Inner projections for two electrons on a sphere around a magnetic monopole, with screened Coulomb repulsion

Two electrons on a sphere that is pierced evenly by five flux quanta have H = ½(π₁² + π₂²) + V, with V = 80/(r + r³) along the chord r, for unit radius. The π are kinetic momenta, every Landau level is kept, and there is no Zeeman term. E is the lowest level with total angular momentum 0, whose states are spatially antisymmetric.

Bounds are rounded outwards (lower ones down, upper ones up). Gaps come from the printed numbers.

Write the state as f(r) times the free state in the lowest Landau level. On f, H = 5/2 + K + V, and means ⟨…⟩ have the weight r¹¹ on [0, 2]. Here Krᵏ = ¼k(k + 12) rᵏ − k(k + 10) rᵏ⁻², so Kr = −11/r + (13/4)r and Kr² = −24 + 7r². Its levels are 0, 7, 16, 27, … ⟨Krᵏ⟩ = 0 and ⟨r⟩ = 24/13 give ⟨r⁻¹⟩ = 6/11, ⟨r²⟩ = 24/7, ⟨r³⟩ = 32/5, ⟨r⁴⟩ = 12, ⟨r⁵⟩ = 384/17, ⟨r⁶⟩ = 128/3 and ⟨r⁷⟩ = 1536/19.

Schwarz's inequality gives V ≥ |g⟩⟨g|/⟨g²/V⟩ for any g. Choosing g = (K − ε)f makes this weaker repulsion solvable: it lifts as many of K's levels above ε as the quadratic form G = ⟨fg⟩ + ⟨g²/V⟩ has negative directions. Try f = 1 + (80/11)r, with Kf = −80/r + (260/11)r and 1/V = (r + r³)/80:
⟨f²⟩ = ⟨1 + (160/11)r + (6400/121)r²⟩ = 1 + 3840/143 + 153600/847 = 2303491/11011
⟨f Kf⟩ = ⟨−80/r − 6400/11 + (260/11)r + (20800/121)r²⟩ = −480/11 − 6400/11 + 480/11 + 499200/847 = 6400/847
⟨(r + r³)f²⟩ = ⟨r + (160/11)r² + (6521/121)r³ + (160/11)r⁴ + (6400/121)r⁵⟩ = 24/13 + 3840/77 + 208672/605 + 1920/11 + 2457600/2057 = 150253624/85085
⟨(r + r³)f Kf⟩ = ⟨−80 − (6400/11)r − (620/11)r² − (49600/121)r³ + (260/11)r⁴ + (20800/121)r⁵⟩ = 3330720/17017
⟨(r + r³)(Kf)²⟩ = ⟨6400/r + (28800/11)r − (390000/121)r³ + (67600/121)r⁵⟩ = 38400/11 + 691200/143 − 2496000/121 + 25958400/2057 = 768000/2431.
So G ≈ 11.505 − 214.09ε + 22.074ε², negative from 0.054 to 9.645. K's next level is 7, so this proves only E − 5/2 ≥ 7.

At ε = 9.603, two levels must be lifted:
f = 1 + 0.8136r − 0.7146r²
g = −8.9496/r + 7.5474 − 5.1688008r + 1.8601038r²
⟨fg⟩ ≈ −0.1730
⟨g²/V⟩ ≈ 0.04440;
f = 1 − 1.874r + 1.072r²
g = 20.614/r − 35.331 + 11.905522r − 2.790416r²
⟨fg⟩ ≈ −14.372890
⟨g²/V⟩ ≈ 14.372831.
G ≈ [[−0.12860, −2.63×10⁻⁵], [−2.63×10⁻⁵, −0.000059]] is negative definite, so E − 5/2 ≥ 9.603. Bazley's projection on 1, 2, 4 and 8 of K's eigenfunctions gives 7.000, 9.6011, 9.60313246 and 9.603133167.

Building f from the first n of 1, r, r², …, with Rayleigh–Ritz in the same, encloses E − 5/2. Gaps are relative to V's shift of this level, about 9.60.
n | lower | upper | gap | time
2 | 9.595 | 9.623 | 0.29% | 40 ms
3 | 9.60303 | 9.60326 | 0.0024% | 10 ms
4 | 9.60313279 | 9.60313347 | 7.1×10⁻⁶% | 20 ms
6 | 9.60313316735 | 9.60313316827 | 9.6×10⁻⁹% | 20 ms
So 12.10313316735 ≤ E ≤ 12.10313316827.